Diffusion coefficient of a lattice gas whose particles have two internal states

Each site of an infinite chain is empty (0) or holds one particle, in state X or Y. Strings of adjacent sites change at these rates, which add where two rules make the same change:
X0 ⇌ 0X: 4 both ways
Y0 ⇌ 0Y: 1 both ways
X0 ⇌ Y0: 1/4 both ways
0X ⇌ 0Y: 1/4 both ways
In equilibrium the sites are independent, and 0, X, Y have probabilities 3/5, 1/5, 1/5. Particles are conserved, so there is no gap: if nothing else is conserved, hydrodynamics predicts that a wave of small wave number k relaxes at the rate Dk². Bound the Green–Kubo coefficient D.

Bounds are rounded outwards (lower ones down, upper ones up). Percentages come from the printed bounds, and the one after “at least” is rounded down.

The density is 2/5, and the particle number's variance per site is χ = 6/25. By the Varadhan–Spohn formula, Dχ is the infimum of ΣPc(d + δG)². The sum is over the forward moves, of probability P, rate c and particle displacement d, and δG is the change in any weighted count G of local patterns. G = 0 gives Dχ ≤ (3/25)(4) + (3/25) = 3/5, so D ≤ 5/2.

Upper bounds. Let N count a pattern, with * for any site. Scaling one count optimally removes b²/A, where b = ΣPc·d·δG and A = ΣPc·δG². For G = N(XY) − N(YX), the flux Pc splits by (d, δG), apart from (0, 0), as (0, −1): 3/250, (0, 1): 3/250, (1, −2): 3/625, (1, −1): 24/625, (1, 0): 48/125, (1, 1): 96/625, (1, 2): 12/625. The distinct gains from a pattern of up to 3 sites that contains no 0, alone or less its mirror image:
G | b | A | D ≤
N(XY) | 9/125 | 33/250 | 2.337
N(XXY) | 9/625 | 33/1250 | 2.468
N(XY) − N(YX) | 18/125 | 39/125 | 2.224
N(XXY) − N(YXX) | 18/625 | 171/3125 | 2.437
Together, N(XY) − N(YX), N(X*Y) − N(Y*X) and N(XYY) − N(YYX) have A = [[975,−600,165], [−600,1290,39], [165,39,171]]/3125 and b = (18/125, 0, 18/625). The weights −A⁻¹b = (−0.708, −0.336, 0.234) remove b·A⁻¹b, and give D ≤ 2.104.

Lower bounds. Take other reversible rates a, of either sign, on the same moves, such that forward minus backward rates in a window equal h(window less its last site) − h(window less its first). Then ΣPa·δG = 0 for every G, and Cauchy–Schwarz gives Dχ ≥ (ΣPad)²/Σ(Pa²/c).
With each rule padded to 2 sites, take a = 13 for X0→0X (c = 4), 11 for Y0→0Y (c = 1), −1 for X0→Y0 (c = 1/4), 1 for 0X→0Y (c = 1/4). Here c counts only the rules as padded. Then h = 12[X] + 12[Y], where brackets test a pattern. So Dχ ≥ (72/25)²/(411/20), and D ≥ 1.681.
With each rule padded to 4 sites, take a = 21 for 0X00→00X0 (c = 4), 18 for 0X0X→00XX (c = 4), 18 for 0X0Y→00XY (c = 4), 18 for XX00→X0X0 (c = 4), 15 for XX0X→X0XX (c = 4), 15 for XX0Y→X0XY (c = 4), 18 for YX00→Y0X0 (c = 4), 15 for YX0X→Y0XX (c = 4), 15 for YX0Y→Y0XY (c = 4), 11 for 0Y00→00Y0 (c = 1), 12 for 0Y0X→00YX (c = 1), 12 for 0Y0Y→00YY (c = 1), 12 for XY00→X0Y0 (c = 1), 13 for XY0X→X0YX (c = 1), 13 for XY0Y→X0YY (c = 1), 12 for YY00→Y0Y0 (c = 1), 13 for YY0X→Y0YX (c = 1), 13 for YY0Y→Y0YY (c = 1), −1 for 0X00→0Y00 (c = 1/4), 1 for 0X0X→0Y0X (c = 1/4), 1 for 0X0Y→0Y0Y (c = 1/4), −3 for XX00→XY00 (c = 1/4), −1 for XX0X→XY0X (c = 1/4), −1 for XX0Y→XY0Y (c = 1/4), −3 for YX00→YY00 (c = 1/4), −1 for YX0X→YY0X (c = 1/4), −1 for YX0Y→YY0Y (c = 1/4), 1 for 00X0→00Y0 (c = 1/4), 3 for 00XX→00YX (c = 1/4), 3 for 00XY→00YY (c = 1/4), −1 for X0X0→X0Y0 (c = 1/4), 1 for X0XX→X0YX (c = 1/4), 1 for X0XY→X0YY (c = 1/4), −1 for Y0X0→Y0Y0 (c = 1/4), 1 for Y0XX→Y0YX (c = 1/4), 1 for Y0XY→Y0YY (c = 1/4). Here c counts only the rules as padded. Then h = 20[*X*] − 5[*XX] − 5[*XY] + 12[*Y*] + 3[*YX] + 3[*YY] + [X*X] + [X*Y] − 5[XX*] + 4[XXX] + 4[XXY] + 3[XY*] − 4[XYX] − 4[XYY] + [Y*X] + [Y*Y] − 5[YX*] + 4[YXX] + 4[YXY] + 3[YY*] − 4[YYX] − 4[YYY]. So Dχ ≥ (456/125)²/(15039/500), and D ≥ 1.843.

Optimizing over all patterns, or all such rates, within a window:
sites | independent choices of a | D ≥ | D ≤ | seconds
2 | 2 | 1.681 | 2.224 | <0.01
3 | 4 | 1.681 | 2.103 | 0.01
4 | 13 | 1.845 | 2.048 | 0.07
5 | 35 | 1.859 | 2.024 | 0.7
6 | 110 | 1.930 | – | 0.6

So 1.930 ≤ D ≤ 2.024, a width of 4.6% of the upper bound. The uncorrelated estimate G = 0 is too high by at least 23%. With the same rates at other densities (a on 5 sites, G on 4):
density | bound from G = 0 | D ≥ | D ≤
2/29 | 2.500 | 2.276 | 2.392
2/11 | 2.500 | 2.062 | 2.247
2/3 | 2.500 | 1.748 | 1.894
6/7 | 2.500 | 1.704 | 1.819